Which operators carry a lower bound: 8 electrons in 6 orbitals of disulfane with its S1–S2 bond stretched to 2.95 Å

Disulfane (H₂S₂, SMILES SS, with its heavy atoms numbered from the left), with its S1–S2 bond stretched from 2.04 to 2.95 Å. Bond lengths in Å: S2–H4 1.34. We keep 8 electrons in 6 localized RHF/cc-pVDZ orbitals, and freeze the other 26. Filled in the mean field: 1 = σ(S2–H4), 2 = p(S1), 3 = p(S2), 4 = σ(S1–S2). Empty: 5 = σ*(S1–S2), 6 = σ*(S2–H4).

Let a_p and b_p remove an up and a down electron from orbital p, and E_pq = a_p†a_q + b_p†b_q. Then H = Σ h_pq E_pq + ½ Σ (pq|rs) (E_pq E_rs − δ_qr E_ps) is defined by these rounded integrals, with h_pq = h_qp and (pq|rs) = (qp|rs) = (rs|pq). Any others are set to zero. That can drop small repulsion integrals, apart from their mean field, which we add to h. With that and the rounding, this H is only a model of the active space. Energies are in millihartree.
h11 = −3023, h22 = −2120, h33 = −2570, h44 = −2519, h55 = −2386, h66 = −2221, h14 = −52, h15 = 41, h16 = −167, h23 = 1, h24 = −11, h26 = −7, h45 = 204, h46 = −28, h56 = 24
(11|11) = 637, (11|22) = 161, (11|33) = 401, (11|44) = 287, (11|55) = 290, (11|66) = 546, (22|22) = 471, (22|33) = 168, (22|44) = 303, (22|55) = 308, (22|66) = 160, (33|33) = 471, (33|44) = 303, (33|55) = 308, (33|66) = 381, (44|44) = 365, (44|55) = 348, (44|66) = 277, (55|55) = 354, (55|66) = 281, (66|66) = 527
(13|13) = 28, (14|14) = 13, (15|15) = 14, (16|16) = 130, (24|24) = 14, (25|25) = 14, (34|34) = 14, (35|35) = 14, (36|36) = 20, (45|45) = 129, (46|46) = 9, (56|56) = 12
(11|12) = −6, (11|14) = −2, (11|15) = −2, (11|16) = −41, (11|24) = 5, (11|26) = 6, (11|45) = −108, (11|46) = 13, (11|56) = −3, (22|14) = 6, (22|15) = −8, (22|16) = 9, (22|26) = −7, (22|45) = 115, (22|56) = −5, (33|14) = 3, (33|15) = −2, (33|16) = 69, (33|26) = 3, (33|45) = −115, (33|46) = 2, (33|56) = 3, (44|14) = 11, (44|15) = −11, (44|16) = 40, (44|46) = 4, (44|56) = −5, (55|14) = 6, (55|15) = −6, (55|16) = 45, (66|12) = −5, (66|14) = −3, (66|16) = −57, (66|24) = 3, (66|26) = 6, (66|45) = −101, (66|46) = 10
(12|16) = 2, (13|34) = 3, (13|35) = −2, (13|36) = 20, (14|15) = −13, (14|16) = 6, (14|24) = 2, (14|46) = 8, (14|56) = −10, (15|16) = −3, (15|46) = −9, (15|56) = 11, (16|24) = −2, (16|26) = −2, (16|45) = −29, (16|46) = −5, (16|56) = 2, (24|25) = 13, (24|46) = 2, (26|45) = −4, (34|35) = −13, (34|36) = 2, (45|46) = −3, (45|56) = −2, (46|56) = −10

E₀ is the lowest energy of this finite-basis H for 8 electrons with total spin 0. ⟨H⟩ is linear in the moments γ_pq = ⟨E_pq⟩ and Γ(pq|rs) = ⟨E_pq E_rs⟩ − δ_qr γ_ps, the spin-free one- and two-electron reduced density matrices (RDMs). As H is real, we can take the state to be real, with γ_pq = γ_qp and Γ(pq|rs) = Γ(rs|pq) = Γ(qp|sr). Minimizing ⟨H⟩ over all values of the moments that meet a chosen set of necessary conditions is a semidefinite program, and gives a lower bound (the variational 2-RDM method, or bootstrap).

Our operators are the excitations E_pq, the triplet excitations M_pq = √6 b_p†a_q, the singlet pairs S_pq = b_q a_p + b_p a_q, the triplet pairs T_pq = √6 a_q a_p, the hole pairs S† and T†, and c_p = √2 a_p and c†. The square roots only clear fractions. Averaging a state over all directions of its spin leaves γ and Γ unchanged, so we always do so, for trial states too. Then γ and Γ determine the averages of our operators' products. Normal ordering gives
⟨E_pq†E_rs⟩ = δ_pr γ_qs + Γ(qp|rs)
⟨M_pq†M_rs⟩ = 3δ_pr γ_qs − Γ(qp|rs) − 2Γ(qs|rp)
⟨S_pq†S_rs⟩ = Γ(pr|qs) + Γ(ps|qr)
⟨T_pq†T_rs⟩ = Γ(pr|qs) − Γ(ps|qr)
For holes, add 2δ_pq w_rs + 2δ_rs w_pq − δ_ps w_rq − δ_rq w_ps to each Γ(pq|rs), where w = δ − γ.

The N-representability conditions that we impose are:
- Sum rules, two for the number of electrons and one for the total spin: Σ γ_pp = 8, Σ_r Γ(pq|rr) = 7γ_pq and Σ_r Γ(pr|rq) = −2γ_pq.
- Box bounds: 0 ≤ γ_pp ≤ 2, 0 ≤ Γ(pp|qq) ≤ 4, and any other γ is within ±1 and Γ within ±2.
- ⟨A†A⟩ ≥ 0 for each single operator A above.
- The square O†O has ⟨O†O⟩ ≥ 0 for every real combination O of the operators in a chosen basis, so that their moment matrix ⟨A†B⟩ is positive semidefinite. It has a block for each type of operator, and the constant 1 counts as type E. Complete blocks give the P (S, T), Q (S†, T†) and G (E, M) conditions.

This H is small enough to diagonalize, so we do that first. To make a trial state, we take the main kets of the exact lowest state, and optimize and round their amplitudes. This trial state, which we don't normalize, gives an upper bound. In its kets, pq creates the singlet pair a_p†b_q† + a_q†b_p†, and pp creates a_p†b_p†.
ψ = 200|11 22 33 44⟩ − 73|11 22 33 55⟩ − 18|22 33 44 66⟩ + 7|22 33 55 66⟩ − 5|11 22 44 55⟩ − 5|11 33 44 55⟩ − 4|14 22 33 56⟩ − 3|11 22 44 66⟩ − 3|14 22 33 55⟩ + 2|11 22 33 56⟩ − |14 22 33 66⟩ − |22 33 44 55⟩
Its energy is U ≈ −12227.729, and its correlation energy, counted from its first ket, is 62. The orbitals hold 1.98, 2.00, 2.00, 1.76, 0.24 and 0.02 electrons. By the gap we mean U minus the lower bound, and by a gain or loss a rise or fall of the lower bound. We also use E₀ to judge our progress and decide when to stop.

We start with all 157 operators in the basis. The bound is then −12229.824, and the gap is 2.095. Adding the T1 and T2 conditions as well, ⟨O†O + OO†⟩ ≥ 0 for every cubic O, would leave 0.287. The question is which of our operators the bound needs, if we let the gap grow to a limit of about 7.1. Choices are made before rounding, and ties or very near ties are broken arbitrarily. Gains, losses and computed bounds follow from the rounded gaps, so a very small gain or loss shows as zero. Moments, matrix entries, weights and other diagnostics are each rounded from unrounded values, so they can disagree in the last digits, or show as zero when small. Numbers are computed in floating point unless they are called proved. Proved bounds are rounded outwards, and the windows between them come from the printed numbers, as do percentages. By the minimizer we mean the optimal moments, taken near their analytic centre if they aren't unique.

Leaving aside the smallest blocks:
block | operators | gap without it | gap with no other block
E | 37 | 23.17 | 45.8
M | 36 | 3.57 | 968
S | 21 | 2.793 | 2353
S† | 21 | 14.75 | 1750
T | 15 | 2.095 | 5412
T† | 15 | 2.648 | 5352

The dual solution is a certificate: it writes ⟨H⟩ as the bound plus nonnegative terms, such as weighted squares. A term's slack is its value in ψ, so the slacks add up to the gap and show where the bound, or ψ, falls short. In a tight certificate, an operator's square can therefore have a large weight only if the operator nearly annihilates ψ. A certificate's split into squares isn't unique, so squares that we quote in different places can come from different splits.

These are some of the certificate's main squares:
weight | operator | slack
259 | E16 + 0.15 E33 − 0.11 E45 − 0.54 + … | 0.19
210 | E11 + 0.99 E66 − 0.49 E45 − 3.12 + … | 0.24
96 | M16 + 0.51 M66 + 0.26 M11 + 0.17 M22 + … | 0.21
38 | S66 + 0.3 S56 + 0.19 S16 + 0.13 S55 + … | 0.13
37 | E45 − 0.48 E33 − 0.44 E56 + 1.4 + … | 0.22
Since E16 puts an electron into the nearly full σ(S2–H4), it nearly annihilates ψ, and its square averages to only 0.017 there.
The sum E11 + E66 counts the electrons in σ(S2–H4) and σ*(S2–H4) together, and that number fluctuates much less than its parts: its variance is 0.0015 in ψ, against 0.034 for E11 alone.
Since M16 puts an electron into the nearly full σ(S2–H4), it nearly annihilates ψ, and its square averages to only 0.051 there.

We first remove the whole of blocks T, c and c†, which leaves a gap of 2.095. We then try removing each operator in turn, and drop E22, E25, E35, E43, E53, M12, M13, M14, M23, M24, M25, M26, M31, M32, M33, M42, M46, M52, M56, S13, S22, S23, S24, S25, S26, S34, S35, S36, S46, S23†, S36†, T12† and T23†, which add little. That leaves a gap of 2.130. From here we remove one operator at a time. Removing an operator is like adding an infinite ε to its diagonal entry in the moment matrix. As ε grows, the bound falls at the rate Z, the operator's diagonal entry in the certificate's Gram matrix. But Z shrinks as other operators take over, at first over the range r = −Z/(dZ/dε). So Zr is a rough guide to the loss. It is usually too low, and far too low if the others can't take over fully. One extra solve gives Z and r for every operator, from the interior-point solver's Hessian on the central path at a barrier weight of gap/200. The first time, we try every removal by solving again. After that we try the four with the least Zr, five at random, and those that lost least when last tried. We take the one that loses least, and the tables show it with a random sample of the others that we tried.

Next we remove these, with the gap after each: M43 → 2.132; S16 → 2.135; M53 → 2.138; S15 → 2.141; M65 → 2.145; E23 → 2.148; E52 → 2.153; S12 → 2.156; M21 → 2.161; M41 → 2.166; M34 → 2.172; M36 → 2.176; M63 → 2.176; M35 → 2.177; T36† → 2.178; S13† → 2.183; E34 → 2.190; M51 → 2.198; M62 → 2.213; M64 → 2.236.

With 77 operators left, the gap is 2.236. We try 16 removals, and show 7.
operator | Z | r | Zr | loss
E13 | 1.9 | 0.0088 | 0.017 | 0.045
E54 | 13 | 0.12 | 1.6 | 19.87
E64 | 0.027 | 1.1 | 0.030 | 0.053
M15 | 0.73 | 0.036 | 0.026 | 0.052
M22 | 2.3 | 0.033 | 0.076 | 0.058
T13† | 1.3 | 0.014 | 0.018 | 0.027
T56† | 0.010 | 4.3 | 0.043 | 0.042
We remove T13†, which puts a triplet pair into σ(S2–H4) and p(S2).
The new minimizer has γ55 = 0.244 (0.239 in ψ) and γ15 = 0.0034 (0.0000 in ψ; coefficient 82 in ⟨H⟩, counting every term with this moment). For A = T13†, B = T25† and C = T35†,
⟨A†A⟩ = 6 − 3γ11 − 3γ33 + Γ(11|33) − Γ(13|31) = 0.005
⟨A†B⟩ = Γ(12|35) − Γ(15|32) = 0.009, ⟨B†B⟩ = 6 − 3γ22 − 3γ55 + Γ(22|55) − Γ(25|52) = 0.000
⟨A†C⟩ = 3γ15 + Γ(13|35) − Γ(15|33) = 0.008, ⟨B†C⟩ = −3γ23 + Γ(23|55) − Γ(25|53) = 0.000, ⟨C†C⟩ = 6 − 3γ33 − 3γ55 + Γ(33|55) − Γ(35|53) = 0.001
So O = A − 0.9B − 0.8C has ⟨O†O⟩ = −0.023, against 0.0008 in ψ.

Next we remove E12, which leaves a gap of 2.287.

With 75 operators left, the gap is 2.287. We try 12 removals, and show 6.
operator | Z | r | Zr | loss
E21 | 1.7 | 0.014 | 0.024 | 0.028
E31 | 2.9 | 0.0072 | 0.021 | 0.050
E56 | 28 | 0.020 | 0.56 | 0.74
S33 | 0.10 | 3.2 | 0.32 | 0.275
S33† | 43 | 0.058 | 2.5 | 37.6
T15† | 0.65 | 0.023 | 0.015 | 0.032
We remove E21, which moves an electron from σ(S2–H4) to p(S1).
The new minimizer has Γ(12|31) = 0.0028 (0.0000 in ψ; coefficient 0 in ⟨H⟩) and Γ(13|13) = 0.008 (0.003 in ψ; coefficient 28 in ⟨H⟩). For A = E31, B = E21, C = E13 and D = E56,
⟨A†A⟩ = γ11 + Γ(13|31) = 0.0036
⟨A†B⟩ = Γ(12|31) = 0.0028, ⟨B†B⟩ = γ11 + Γ(12|21) = 0.0027
⟨A†C⟩ = Γ(13|13) = 0.0078, ⟨B†C⟩ = Γ(12|13) = 0, ⟨C†C⟩ = γ33 + Γ(13|31) = 0.018
⟨A†D⟩ = Γ(13|56) = −0.0012, ⟨B†D⟩ = Γ(12|56) = 0.0042, ⟨C†D⟩ = Γ(13|65) = 0.000, ⟨D†D⟩ = γ66 + Γ(56|65) = 0.015
So O = A − 0.8B − 0.4C + 0.3D has ⟨O†O⟩ = −0.0039, against 0.0046 in ψ.

Next we remove these, with the gap after each: T15† → 2.324; E13 → 2.354; E31 → 2.358; E63 → 2.375; E36 → 2.401.

With 69 operators left, the gap is 2.401. We try 11 removals, and show 5.
operator | Z | r | Zr | loss
E42 | 0.083 | 0.22 | 0.018 | 0.086
E51 | 0.035 | 1.1 | 0.039 | 0.046
E64 | 0.022 | 1.2 | 0.026 | 0.031
M22 | 3.4 | 0.046 | 0.16 | 0.306
S14 | 0.053 | 1.4 | 0.074 | 0.112
We remove E64, which moves an electron from σ(S1–S2) to σ*(S2–H4).

With 68 operators left, the gap is 2.432. We try 14 removals, and show 7.
operator | Z | r | Zr | loss
E42 | 0.085 | 0.22 | 0.019 | 0.089
S15† | 2.6 | 0.011 | 0.029 | 8.05
S22† | 56 | 0.037 | 2.1 | 80.4
S26† | 3.9 | 0.025 | 0.10 | 8.74
S56† | 0.21 | 1.0 | 0.21 | 0.305
T14† | 1.4 | 0.026 | 0.036 | 0.071
T56† | 0.0043 | 5.5 | 0.024 | 0.037
We remove T56†, which puts a triplet pair into σ*(S1–S2) and σ*(S2–H4).
The new minimizer has γ55 = 0.243 (0.239 in ψ) and Γ(25|46) = −0.07 (0.00 in ψ; coefficient 0 in ⟨H⟩). For A = T24†, B = T25† and C = T56†,
⟨A†A⟩ = 6 − 3γ22 − 3γ44 + Γ(22|44) − Γ(24|42) = 0.0003
⟨A†B⟩ = −3γ45 + Γ(22|45) − Γ(24|52) = −0.0005, ⟨B†B⟩ = 6 − 3γ22 − 3γ55 + Γ(22|55) − Γ(25|52) = 0.001
⟨A†C⟩ = Γ(25|46) − Γ(26|45) = −0.120, ⟨B†C⟩ = 3γ26 + Γ(25|56) − Γ(26|55) = 0.10, ⟨C†C⟩ = 6 − 3γ55 − 3γ66 + Γ(55|66) − Γ(56|65) = 5.23
So O = A − 0.7B + 0.04C has ⟨O†O⟩ = −0.0053, against 0.0084 in ψ.

With 67 operators left, the gap is 2.469. We try 12 removals, and show 8.
operator | Z | r | Zr | loss
E42 | 0.080 | 0.23 | 0.018 | 0.087
E46 | 9.1 | 0.0036 | 0.033 | 3.38
E51 | 0.040 | 1.1 | 0.044 | 0.083
E62 | 0.052 | 3.0 | 0.16 | 0.338
S14 | 0.079 | 2.7 | 0.21 | 0.391
S15† | 2.4 | 0.010 | 0.024 | 8.06
T14† | 1.4 | 0.023 | 0.032 | 0.059
T24† | 29 | 0.0034 | 0.10 | 0.146
We remove T14†, which puts a triplet pair into σ(S2–H4) and σ(S1–S2).
The new minimizer has Γ(15|44) = 0.031 (0.000 in ψ; coefficient −22 in ⟨H⟩) and Γ(14|45) = −0.020 (0.000 in ψ; coefficient 0 in ⟨H⟩). For A = T45† and B = T14†,
⟨A†A⟩ = 6 − 3γ44 − 3γ55 + Γ(44|55) − Γ(45|54) = 0.001
⟨A†B⟩ = 3γ15 + Γ(14|45) − Γ(15|44) = −0.016, ⟨B†B⟩ = 6 − 3γ11 − 3γ44 + Γ(11|44) − Γ(14|41) = 0.015
So O = A + 0.7B has ⟨O†O⟩ = −0.014, against 0.0059 in ψ.

With 66 operators left, the gap is 2.528. We try 13 removals, and show 5.
operator | Z | r | Zr | loss
E46 | 10 | 0.0034 | 0.034 | 3.35
E51 | 0.049 | 1.2 | 0.059 | 0.095
E66 | 230 | 0.017 | 3.9 | 31.3
M45 | 1.9 | 0.032 | 0.061 | 0.133
S16† | 64 | 0.0031 | 0.20 | 99.7
We remove E51, which moves an electron from σ(S2–H4) to σ*(S1–S2).
The new minimizer has Γ(15|26) = 0.06 (0.00 in ψ; coefficient 0 in ⟨H⟩) and Γ(26|45) = 0.06 (0.00 in ψ; coefficient −8 in ⟨H⟩). For A = E26, B = E46, C = E51 and D = E54,
⟨A†A⟩ = γ66 + Γ(26|62) = 0.00372
⟨A†B⟩ = Γ(26|64) = 0.00142, ⟨B†B⟩ = γ66 + Γ(46|64) = 0.0053
⟨A†C⟩ = Γ(15|26) = 0.0585, ⟨B†C⟩ = Γ(15|46) = 0.055, ⟨C†C⟩ = γ11 + Γ(15|51) = 1.74
⟨A†D⟩ = Γ(26|45) = 0.0577, ⟨B†D⟩ = Γ(45|46) = 0.030, ⟨C†D⟩ = γ14 + Γ(15|54) = 0.00, ⟨D†D⟩ = γ44 + Γ(45|54) = 1.75
So O = A + 0.4B − 0.05C − 0.04D has ⟨O†O⟩ = −0.00077, against 0.0057 in ψ.

Next we remove these, with the gap after each: E42 → 2.719; S56 → 2.820; T24† → 2.985; T45† → 3.19.

With 61 operators left, the gap is 3.19. We try 12 removals, and show 5.
operator | Z | r | Zr | loss
M11 | 13 | 0.0080 | 0.10 | 0.16
M16 | 67 | 0.018 | 1.2 | 2.86
M44 | 6.4 | 0.026 | 0.17 | 0.49
S55 | 0.45 | 0.13 | 0.059 | 0.34
T46† | 0.21 | 0.66 | 0.14 | 0.16
We remove T46†, which puts a triplet pair into σ(S1–S2) and σ*(S2–H4).
The new minimizer has γ66 = 0.023 (0.018 in ψ) and γ24 = 0.023 (0.000 in ψ; coefficient −22 in ⟨H⟩). For A = T16†, B = T26† and C = T46†,
⟨A†A⟩ = 6 − 3γ11 − 3γ66 + Γ(11|66) − Γ(16|61) = 0.000
⟨A†B⟩ = −3γ12 + Γ(12|66) − Γ(16|62) = −0.0009, ⟨B†B⟩ = 6 − 3γ22 − 3γ66 + Γ(22|66) − Γ(26|62) = 0.005
⟨A†C⟩ = −3γ14 + Γ(14|66) − Γ(16|64) = −0.044, ⟨B†C⟩ = −3γ24 + Γ(24|66) − Γ(26|64) = −0.062, ⟨C†C⟩ = 6 − 3γ44 − 3γ66 + Γ(44|66) − Γ(46|64) = 0.69
So O = A + 0.8B + 0.1C has ⟨O†O⟩ = −0.010, against 0.0069 in ψ.

With 60 operators left, the gap is 3.35. We try 10 removals, and show 8.
operator | Z | r | Zr | loss
E16 | 202 | 0.011 | 2.2 | 50.0
E41 | 3.9 | 0.16 | 0.62 | 1.31
E45 | 88 | 0.041 | 3.6 | 109.9
E56 | 34 | 0.021 | 0.71 | 5.25
M45 | 2.5 | 0.049 | 0.12 | 0.23
S55 | 0.43 | 0.15 | 0.065 | 0.32
S15† | 6.1 | 0.0092 | 0.056 | 8.17
T25† | 15 | 0.0040 | 0.060 | 0.14
We remove T25†, which puts a triplet pair into p(S1) and σ*(S1–S2).
The new minimizer has γ23 = −0.10 (0.00 in ψ; coefficient 2 in ⟨H⟩). For A = T25† and B = T35†,
⟨A†A⟩ = 6 − 3γ22 − 3γ55 + Γ(22|55) − Γ(25|52) = 0
⟨A†B⟩ = −3γ23 + Γ(23|55) − Γ(25|53) = 0.35, ⟨B†B⟩ = 6 − 3γ33 − 3γ55 + Γ(33|55) − Γ(35|53) = 0.00
So O = A − B has ⟨O†O⟩ = −0.70, against 0.001 in ψ.

Next we remove these, with the gap after each: M45 → 3.73; S44 → 4.01.

With 57 operators left, the gap is 4.01. We try 10 removals, and show 5.
operator | Z | r | Zr | loss
E33 | 146 | 0.037 | 5.4 | 447
E62 | 0.060 | 2.7 | 0.16 | 0.26
S55 | 0.11 | 0.91 | 0.10 | 0.15
S15† | 5.2 | 0.011 | 0.057 | 8.11
S25† | 20 | 0.090 | 1.8 | 1.53
We remove S55, which takes a singlet pair from σ*(S1–S2).
The new minimizer has Γ(56|56) = −0.027 (0.002 in ψ; coefficient 12 in ⟨H⟩), Γ(36|36) = −0.078 (−0.03 in ψ; coefficient 20 in ⟨H⟩), Γ(16|16) = −0.193 (−0.179 in ψ; coefficient 130 in ⟨H⟩), Γ(11|11) = 1.98, Γ(13|13) = 0.01, Γ(15|15) = −0.06, Γ(33|33) = 1.98, Γ(35|35) = −0.07, Γ(55|55) = 0.24 and Γ(66|66) = 0.0226. For O = S66 + 0.1 S11 + 0.1 S55 + 0.04 S33,
⟨O†O⟩ = 2Γ(66|66) + 0.02Γ(11|11) + 0.02Γ(55|55) + 0.0032Γ(33|33) + 0.4Γ(16|16) + 0.4Γ(56|56) + 0.16Γ(36|36) + 0.04Γ(15|15) + 0.016Γ(13|13) + 0.016Γ(35|35) = 0.0959 (diagonal) − 0.1038 (cross terms) = −0.0079, against 0.0080 in ψ.

With 56 operators left, the gap is 4.16. We try 12 removals, and show 6.
operator | Z | r | Zr | loss
E62 | 0.062 | 2.7 | 0.17 | 0.26
E65 | 1.6 | 0.49 | 0.78 | 14.08
S15† | 4.6 | 0.010 | 0.046 | 8.09
S34† | 38 | 0.047 | 1.8 | 1.15
S45† | 29 | 0.0056 | 0.16 | 60.7
S56† | 0.29 | 1.2 | 0.35 | 0.85
We remove E62, which moves an electron from p(S1) to σ*(S2–H4).
The new minimizer has Γ(16|26) = 0.07 (0.00 in ψ; coefficient −4 in ⟨H⟩) and Γ(16|54) = −0.035 (−0.016 in ψ; coefficient −58 in ⟨H⟩). For A = E16, B = E45, C = E61 and D = E62,
⟨A†A⟩ = γ66 + Γ(16|61) = 0.0229
⟨A†B⟩ = Γ(16|54) = −0.0349, ⟨B†B⟩ = γ55 + Γ(45|54) = 0.23
⟨A†C⟩ = Γ(16|16) = −0.1954, ⟨B†C⟩ = Γ(16|45) = 0.079, ⟨C†C⟩ = γ11 + Γ(16|61) = 1.98
⟨A†D⟩ = Γ(16|26) = 0.071, ⟨B†D⟩ = Γ(26|45) = 0.07, ⟨C†D⟩ = γ12 + Γ(16|62) = 0.00, ⟨D†D⟩ = γ22 + Γ(26|62) = 1.97
So O = A + 0.1B + 0.1C − 0.04D has ⟨O†O⟩ = −0.0026, against 0.0040 in ψ.

Next we remove these, with the gap after each: S14 → 4.69; M22 → 5.02; M11 → 5.44; S45 → 5.88; S33 → 6.29; S11 → 6.29; S66 → 6.29.

With 48 operators left, the gap is 6.29. We try 9 removals, and show 5.
operator | Z | r | Zr | loss
E16 | 216 | 0.034 | 7.3 | 56.3
M15 | 3.2 | 0.068 | 0.22 | 0.45
M66 | 10 | 0.052 | 0.52 | 0.44
S15† | 23 | 0.0077 | 0.18 | 8.21
S25† | 15 | 0.15 | 2.3 | 9.36
We remove M66, which flips the spin in σ*(S2–H4).
The new minimizer has Γ(14|45) = −0.04 (0.00 in ψ; coefficient 0 in ⟨H⟩) and Γ(66|66) = 0.028 (0.017 in ψ). For A = M66, B = M44 and C = M15,
⟨A†A⟩ = 3γ66 − 3Γ(66|66) = 0
⟨A†B⟩ = −Γ(44|66) − 2Γ(46|64) = 0.013, ⟨B†B⟩ = 3γ44 − 3Γ(44|44) = 0.016
⟨A†C⟩ = −Γ(15|66) − 2Γ(16|65) = −0.001, ⟨B†C⟩ = −2Γ(14|45) − Γ(15|44) = 0.028, ⟨C†C⟩ = 3γ55 − 2Γ(11|55) − Γ(15|51) = 0.07
So O = A − 0.8B + 0.3C has ⟨O†O⟩ = −0.018, against 0.0091 in ψ.

Every removal that we try now would take the gap past our limit, so we stop. A check of all the removals shows that the cheapest, of M15, would raise it to 7.22. We end with these 47 operators, for which the bound is −12234.46 and the gap is 6.73:
Block E: 1, E11, E14, E15, E16, E24, E26, E32, E33, E41, E44, E45, E46, E54, E55, E56, E61, E65, E66
Block M: M15, M16, M44, M54, M55, M61
Block S†: all but S13†, S23† and S36†
Block T†: T16†, T26†, T34†, T35†

Losses don't add. Two operators that can stand in for each other lose more together than the sum, and two that need each other lose less. We try a random 40 of the 686 pairs that share an orbital or a block. These are the three that lose most relative to the sum, the two that lose least, and three more at random:
A | B | without A | without B | without both
E11 | M61 | 546 | 2.65 | 547
E26 | T26† | 81.1 | 17.50 | 81.1
E44 | S24† | 6.66 | 20.89 | 99.3
E54 | S44† | 68.2 | 91.0 | 360
E56 | S25† | 15.03 | 9.15 | 56.6
M16 | T16† | 3.71 | 17.50 | 20.83
S22† | S44† | 107.6 | 91.0 | 169.6
S44† | S55† | 91.0 | 98.2 | 172.9

The sum-of-squares certificate for the conditions that we chose, rounded to rational numbers and verified in exact arithmetic, proves E₀ ≥ −12234.46. These are some of its main squares:
weight | operator | slack
377 | E11 + 0.99 E66 + 0.54 E33 − 3.57 + … | 0.4
236 | E16 + 0.36 E33 − 0.27 E45 − 1.03 + … | 0.5
104 | M16 − 0.1 M61 − 0.08 M15 + 0.07 M44 + … | 0.2
41 | S33† + 0.14 S11† + 0.12 S66† − 0.1 S45† + … | 1.4
37 | S44† + 0.37 S55† + 0.17 S11† − 0.08 S15† + … | 0.2
20 | E45 − 0.57 E33 − 0.55 E44 + 2.24 + … | 0.4
The sum E11 + E66 counts the electrons in σ(S2–H4) and σ*(S2–H4) together, and that number fluctuates much less than its parts: its variance is 0.0015 in ψ, against 0.035 for E66 alone.

With the trial state, we have proved −12234.46 ≤ E₀ ≤ −12227.72, a window of 6.74, or 11% of ψ's correlation energy. Our earlier diagonalization gave E₀ ≈ −12228.01, so the lower bound is off by 6.45 and the upper by 0.29.